Ground state of 14 particles with the Coulomb repulsion 1/r on a sphere under gravity

14 identical classical particles lie on the sphere ρ² + z² = 1, each with the energy U = 2(1 + z) (ρ is the distance from the z axis). Each of the 91 pairs adds v = 1/r, with r the straight-line distance. Enclose the lowest energy E₀ over all configurations.

Bounds are rounded outwards (lower ones down, upper ones up). Gaps come from the printed bounds, and shares of the gap are rounded so that they add up.

The tangent in r² at r = 1.47 gives v ≥ 1.0204 − 0.15741r² (rounded outwards). All points lie in a ball of squared radius 1, so Σ_pairs r² ≤ 196, while U ≥ 0, and E₀ ≥ 62.0.

The best of 600 numerical descents (point group Cs), with its particles grouped by place on the meridian, and with distances and energies from the unrounded positions:
particles | ρ | z | azimuths φ (°) | nearest r | ΣU | Σv within
1 | 0.666 | 0.746 | 180 | 1.047 | 3.4914 | 0
3 | 0.89 to 0.95 | 0.32 to 0.46 | 0 71 289 | 0.94 to 0.98 | 8.2266 | 2.4147
2 | 0.999 | −0.049 | 127 233 | 0.894 | 3.8054 | 0.6229
3 | 0.91 to 0.97 | −0.42 to −0.26 | 27 180 333 | 0.78 to 0.86 | 3.8017 | 2.3122
2 | 0.805 | −0.593 | 79 281 | 0.752 | 1.6269 | 0.6319
2 | 0.575 | −0.818 | 139 221 | 0.75 | 0.7283 | 1.3326
1 | 0.286 | −0.958 | 0 | 0.826 | 0.0835 | 0
Pairs between rows add 65.1495. The total, verified and rounded up, gives E₀ ≤ 94.228.

Let K(x, x′) = Σ_m K_m(s, s′) cos m(φ − φ′), s being the place on the meridian. If each K_m is a positive semidefinite form in a few functions of s, then Σ_ij K, with i = j included, is a sum of squares. Subtracting it and sharing the one-body terms among the pairs gives E₀ ≥ 91 min [v − 2K(x, x′) + W(x) + W(x′)] with W = [U − K(x, x)]/13. With functions adapted to the trial configuration above, a semidefinite program picks K at sampled positions, and the minimum is then bounded rigorously on small cells that cover all positions. Its dual, the relaxed optimum, is a pair distribution that no configuration need have. The table gives its (uncertified) particle count and mean z in zones cut midway between the rows above, omitting zones with under 0.01 and merging neighbours whose means nearly coincide. Gaps are relative to 14a|v′(a)| = 16.6, with a = 0.842 the median nearest distance.
functions for m = 0, 1, … | relaxed optimum | lower bound | gap | seconds
4 2 1 | 1.14 at 0.75, 2.07 at 0.31, 0.78 at −0.05, 4.86 at −0.4, 2.32 at −0.63, 2.32 at −0.81, 0.51 at −0.95 | 89.93 | 26% | 6.2
5 3 2 1 | 0.82 at 0.85, 2.17 at 0.35, 3.06 at −0.05, 2.46 at −0.31, 1.33 at −0.59, 3.59 at −0.82, 0.57 at −0.92 | 92.72 | 9.1% | 7.1
7 5 4 3 2 | 0.37 at 0.83, 3.31 at 0.45, 1.56 at −0.03, 3.73 at −0.3, 1.31 at −0.58, 2.55 at −0.78, 1.17 at −0.95 | 93.966 | 1.6% | 6.6
10 8 6 5 4 3 2 2 | 0.07 at 0.7, 3.99 at 0.47, 0.77 at −0.06, 5.06 at −0.33, 0.84 at −0.57, 3.27 at −0.87 | 94.166 | 0.37% | 10
13 11 9 8 7 6 5 4 3 3 2 | 0.39 at 0.67, 3.52 at 0.46, 1.44 at −0.03, 4.45 at −0.36, 1.15 at −0.62, 3.05 at −0.87 | 94.177 | 0.31% | 17

Of the best kernel's gap of 0.051 (with shares from unrounded values), 26% is the trial's Σ_ij K, led by m = 1 (15%) and m = 0 (6%). Passing from sampled positions to whole cells loses 22%, and the rest is pairs above the minimum.

The number n of particles with z > cos(27π/32) ≈ −0.882 is 13 in the trial and 12.22 in the best kernel's relaxed optimum. Adding up the table's zones by their means would give 14.00, but the cut runs through a zone. Once n is fixed, pairs with two, one or no particles there can have separate minima. For n = 13 a new kernel gives 78 × 1.034944 + 13 × 1.034906 ≥ 94.179. One more kernel is made for n = 0 to 12 together and one for n = 14 (41 s in all), and each n takes the best bound from any kernel, the earlier ones included:
n | E, at least
0 | 94.185
1 to 4 | 94.178
5 to 14 | 94.179
No value of n is ruled out. In all, 94.178 ≤ E₀ ≤ 94.228, a gap of 0.30% against the tangent's 194%.